Is there a gap in a weighted Fredkin chain?

Each site of an infinite chain has the states |u⟩, |d⟩, and H = Σhᵢ, where hᵢ acts on 3 consecutive sites as P₁ + 2P₂ + P₃, with orthogonal projectors on
P₁: |udu⟩ − 2|uud⟩
P₂: 2|dud⟩ − |udd⟩
P₃: the span of |duu⟩, |ddu⟩
Bound Δ, the infimum of the positive spectrum over all finite defects and domain walls between zero-energy states.

All bounds are rounded outwards (lower ones down, upper ones up). The percentage width comes from the printed bounds, as does the percentage after “at least”, which is rounded down.

The moves conserve the count N(d). Up to period 3, the repeating patterns on which no term acts are u and d.

Upper bounds. H maps a finite defect in such patterns only to other shapes and positions of it, and any positive level among these is at least Δ (z is the Bloch phase per step, tried at ±1). A search of hundreds of defects for low levels gave these examples:
- …ddd uuu… cannot move. On it H = 2.
- …ddd u ddd… only hops, in steps of 1. On it 5H = 15 − 4z − 4z⁻¹. At z = 1 this is 7/5.
- …uuu d uuu… only hops, in steps of 1. On it 5H = 10 − 2z − 2z⁻¹. At z = 1 this is 6/5.
- …uuu ddd… reaches more than 1000 shapes. Keeping 3, 10, 40, 200, 1000 of them, always adding the narrowest neighbour (widths up to 3, 5, 7, 9, 11), and minimizing ⟨H²⟩/⟨H⟩, which ignores zero modes, gives Δ ≤ 0.810, 0.5336, 0.530140, 0.530118, 0.530118.

On 4 sites, h₁+h₂ splits the strings on which it acts into connected classes:
uuud uudu uduu: [[4,−2,0], [−2,5,−2], [0,−2,6]]/5, eigenvalues 2/5, 1, 8/5
uudd udud: [[6,−6], [−6,9]]/5, characteristic polynomial 25x² − 75x + 18, eigenvalues (15 − 3√17)/10, (15 + 3√17)/10
uddu duud dudu: [[7,0,−4], [0,9,−2], [−4,−2,9]]/5, characteristic polynomial 25x³ − 125x² + 187x − 79, eigenvalues 0.716, 1.72, 2.56
uddd dudd ddud: [[2,−4,0], [−4,10,−4], [0,−4,13]]/5, characteristic polynomial 25x³ − 125x² + 144x − 4, eigenvalues 0.0285, 1.74, 3.23
duuu (and 1 more with this spectrum): 1
dduu: 2

On 5 sites, h₁+h₂+h₃ has these classes:
uuuud uuudu uuduu uduuu: [[4,−2,0,0], [−2,5,−2,0], [0,−2,10,−2], [0,0,−2,6]]/5, characteristic polynomial (x − 1)(25x³ − 100x² + 112x − 32), eigenvalues 0.439, 1, 1.28, 2.28
uuudd uudud uuddu uduud ududu: [[6,−6,0,0,0], [−6,13,0,−2,0], [0,0,11,0,−6], [0,−2,0,10,−2], [0,0,−6,−2,10]]/5, eigenvalues 0.479, 0.825, 1.96, 3.30, …
uuddd ududd uddud duudd dudud: [[6,−6,0,0,0], [−6,11,−4,0,0], [0,−4,15,0,−4], [0,0,0,11,−6], [0,0,−4,−6,17]]/5, eigenvalues 0.312, 1.34, 2.35, 3.45, …
udduu duuud duudu duduu: [[12,0,0,−4], [0,9,−2,0], [0,−2,10,−2], [−4,0,−2,14]]/5, characteristic polynomial 125x⁴ − 1125x³ + 3640x² − 5040x + 2528, eigenvalues 1.40, 1.78, 2.32, 3.50
udddu duddu dduud ddudu: [[7,−4,0,0], [−4,15,0,−4], [0,0,14,−2], [0,−4,−2,14]]/5, characteristic polynomial 125x⁴ − 1250x³ + 4405x² − 6380x + 3104, eigenvalues 1.00, 2.17, 2.92, 3.91
udddd duddd ddudd dddud: [[2,−4,0,0], [−4,10,−4,0], [0,−4,15,−4], [0,0,−4,13]]/5, characteristic polynomial 25x⁴ − 200x³ + 503x² − 404x + 12, eigenvalues 0.0309, 1.63, 2.46, 3.88
duuuu (and 1 more with this spectrum): 1
dduuu (and 1 more with this spectrum): 2

A short certificate, checked exactly, is M = 0.13{h₁,h₂} + 0.6{h₂,h₃} + 0.27{h₃,h₄} + 0.4{h₁,h₃} + 0.6{h₂,h₄} + {h₁,h₄} + ΣᵢΣ_P aᵢ(P) g(P) Pᵢ ≥ 0, where h = Σg(P) P:
projector | g | a₁, a₂, a₃, a₄ | g − Σa
P₁ | 1 | 0.07, 0.1, 0.32, 0.07 | 0.44
P₂ | 2 | 0.11, 0.5, 1.15, −0.2 | 0.44
P₃ | 1 | 0.08, 0.41, 0.05, 0.02 | 0.44
The anticommutators have total weight 1 at each distance up to 3, as in H², and farther terms commute and have products ≥ 0. So the translates of M add up to at most H² − 0.44H, and Δ ≥ 0.44.

Lower bounds. Let εₘ be the least nonzero level of m consecutive terms with open ends. Terms more than 2 apart commute, so their products are ≥ 0, and ‖h‖ ≤ 2. Squaring the block and adding its translates, as Knabe did, then gives Δ ≥ (mεₘ − 2² × 2)/(m − 2), which no length below makes positive. More flexibly, a semidefinite program makes Σᵢⱼhᵢhⱼ/(m − |i − j|) − γΣhᵢ/m + Y⊗1 − 1⊗Y ≥ 0 on the block, where Y acts on the excited states of m − 1 terms, within each class of strings that they connect. Over all translates Y cancels and only distant products are missing, so H² ≥ γH and Δ ≥ γ.
m | largest matrix | εₘ ≥ | in the class of | unknowns in Y | γ | seconds
3 | 5 | 0.0308 | udddd | 24 | 0.421 | 0.03
4 | 9 | 0.0310 | uddddd | 74 | 0.5212 | 0.05
5 | 14 | 0.0310 | udddddd | 230 | 0.5282 | 0.09
6 | 28 | 0.0310 | uddddddd | 762 | 0.52992 | 0.2
7 | 48 | 0.0310 | udddddddd | 2576 | 0.530098 | 3
8 | 90 | 0.0310 | uddddddddd | – | not run | 0.05
9 | 165 | 0.0310 | udddddddddd | – | not run | 0.1

What mattered at m = 6. Each version of that inequality is limited by a worst block state (uncertified), whose products at distance 0, 1, … add up to about the best γ, in units of its energy. With Y = 0 it has 51, 46, 3, <1, ≈0, ≈0% of its energy on successive terms, whereas Y forces equal shares.
version | % of its energy in the leading parts of h | products by distance | γ
Y = 0 | P₂: 52, P₃: 48 | 1.524, −1.965, 0.227, ≈0, ≈0, ≈0 | none
no products beyond distance 2 | P₁: 89, P₂: 6, P₃: 5 | 1.062, −0.694, 0.070 | 0.438
full | P₁: 89, P₃: 6, P₂: 5 | 1.044, −0.675, 0.080, 0.074, 0.006, 0.001 | 0.52992

So 0.530098 ≤ Δ ≤ 0.530118, a width of 0.0038% of the upper bound. The level ε₉ ≤ 0.0311, with 54, 42, 4, <1, ≈0, ≈0, ≈0, ≈0, ≈0% of its energy on successive terms, lies at least 94% below Δ: the ends put it inside the bulk gap.